⁶¹Zn in the p3/2–f5/2–p1/2 shell model with pairing and quadrupole forces, spin 1/2

⁶¹Zn is modelled as two protons and three neutrons outside an inert ⁵⁶Ni core, in the finite basis of the orbits 1p3/2, 0f5/2 and 1p1/2 at ε = 0, 0.8 and 1.1 MeV. They interact only through isovector pairing of time-reversed states, with G = 0.2 MeV (so that a J = 0 pair in one orbit gains (j + ½)G), and the force −0.05 MeV·(r₁r₂/b²)² P₂(cos θ₁₂) between distinct nucleons, for oscillator orbitals of length b. Bound E, the lowest of the 199 levels with spin I = 1/2.

Bounds are rounded outwards (lower ones down, upper ones up). Gaps come from the printed numbers.

Diagonal elements of the interaction V, in MeV:
p3/2–p3/2, J = 0…3: −0.60, −0.04, 0.12, −0.04
p3/2–f5/2, J = 1…4: −0.17, 0.05, 0.10, −0.07 (T = 0) and −0.15, −0.004, 0.15, −0.04 (T = 1)
p3/2–p1/2, J = 1, 2: −0.20, −0.04 (T = 0) and 0.20, 0.04 (T = 1)
f5/2–f5/2, J = 0…5: −0.83, −0.15, −0.02, 0.10, 0.12, −0.08
f5/2–p1/2, J = 2, 3: 0.03, −0.14 (T = 0) and −0.03, 0.14 (T = 1)
p1/2–p1/2, J = 0, 1: −0.20, 0
Between J = 0 pairs in p3/2, f5/2, p1/2, V ≈ [−0.60, −0.54, −0.57; −0.54, −0.83, −0.59; −0.57, −0.59, −0.20].

Average over all determinants of protons (p3/2)², neutrons (p3/2)³. Pair counts times means of the unrounded V, isospin 0 then 1, are 3.75·(−0.041) + 6.25·0.001 for p3/2–p3/2. With Σε = 0, this centroid, taken without regard to spin, is −0.15.

H is the sum over 10 pairs of V + (ε₁ + ε₂)/4, whose lowest eigenvalues, with their (J, T), are at least −1.436 (0, 1), −0.279 (1, 0), −0.200 (1, 0) and −0.096 (2, 1). So E ≥ 10·(−1.436) ≥ −14.36. By Sasaki's bound one pair state holds at most (5 − 1)/2 = 2 pairs, so filling the multiplets gives E ≥ 6·(−1.436) + 4·(−0.279) ≥ −9.74.

Minimizing ⟨H⟩ over two-body density matrices that obey necessary conditions gives a lower bound. Coupled to good angular momentum, the matrix has 63 entries, with ⟨I²⟩ = 3/4 and ⟨T²⟩ ≥ 3/4. D, Q and G require ⟨O†O⟩ ≥ 0 for O = aa, a†a† and a†a, and T1 and T2 require ⟨O†O + OO†⟩ ≥ 0 for a†a†a† and a†a†a, in blocks labelled by the rank and isospin of O. Where a row's optimum clearly violates a block not yet imposed, one is named.
conditions | blocks, largest size | E ≥ | gap | violated eigenvalue | time
D | 10, 5 | −9.26 | 647% | G(1, 0): −0.72 | 30 ms
DQ | 20, 5 | −9.26 | 647% | G(1, 0): −0.72 | 30 ms
DG | 22, 8 | −3.51 | 175% | T2(1/2, 1/2): −0.062 | 50 ms
DQG | 32, 8 | −3.51 | 175% | T2(1/2, 1/2): −0.062 | 70 ms
+T1 | 45, 22 | −3.51 | 175% | T2(1/2, 1/2): −0.062 | 0.1 s
+T2 | 60, 66 | −2.92 | 127% | – | 0.7 s
From above, diagonalization (1,935 states, 0.2 s) gives −1.37. So −2.92 ≤ E ≤ −1.37 MeV, with the lower bound from the +T2 row, whose own certificate isn't printed. Gaps to that upper bound are shares of 1.22 MeV, the trial state's gain below the centroid.

In the trial state, the DQG certificate's squares make up its gap of 2.14 MeV (G 76%, D 24%). Of its 12 G blocks, these matter most. Listed, from unrounded values, are the lowest eigenvalue at the DQ optimum, the MeV lost if the block is dropped, its squares' value in the trial state, and the main transitions in its leading square.
block | eigenvalue | loss | value | transitions
(1, 0) | −0.72 | 0.76 | 0.56 | 41% f5/2→p3/2, 33% p1/2→p1/2, 11% f5/2→f5/2
(3, 0) | −0.72 | 0.32 | 0.39 | 89% p3/2→p3/2, 7% f5/2→p3/2
(2, 0) | −0.71 | 0.14 | 0.35 | 67% f5/2→p3/2, 18% p3/2→f5/2, 8% p1/2→p3/2
(4, 0) | −0.30 | 0.10 | 0.13 | 78% f5/2→p3/2, 22% p3/2→f5/2
(5, 0) | −0.09 | 0.027 | 0.11 | 100% f5/2→f5/2

The orbits' occupations (uncertified), and the number of pairs in the fullest J = 0 isotriplet:
optimum | p3/2 | f5/2 | p1/2 | pairs
DQ | 1.92 | 2.15 | 0.93 | 7.31
DQG | 2.95 | 1.40 | 0.66 | 2.58
+T1 | 2.95 | 1.40 | 0.66 | 2.58
+T2 | 3.37 | 1.15 | 0.48 | 2.38
diagonalization | 3.26 | 0.88 | 0.86 | 1.60

The lowest level of each of these spins, with the same H, has these two lower bounds and upper bound:
I | DQG | +T2 | E ≤
1/2 | −3.51 | −2.92 | −1.37
3/2 | −3.43 | −2.82 | −1.83
5/2 | −3.27 | −2.62 | −1.77
7/2 | −3.04 | −2.31 | −0.84
9/2 | −2.71 | −1.90 | −0.76
11/2 | −2.24 | −1.37 | 0.11
13/2 | −1.64 | −0.74 | 0.06
These figures can't order I = 1/2, 5/2, 7/2 or 9/2 against I = 3/2. Above the I = 3/2 level, I = 13/2 lies at 1.09 to 2.88 and I = 11/2 lies at 0.46 to 2.93 MeV.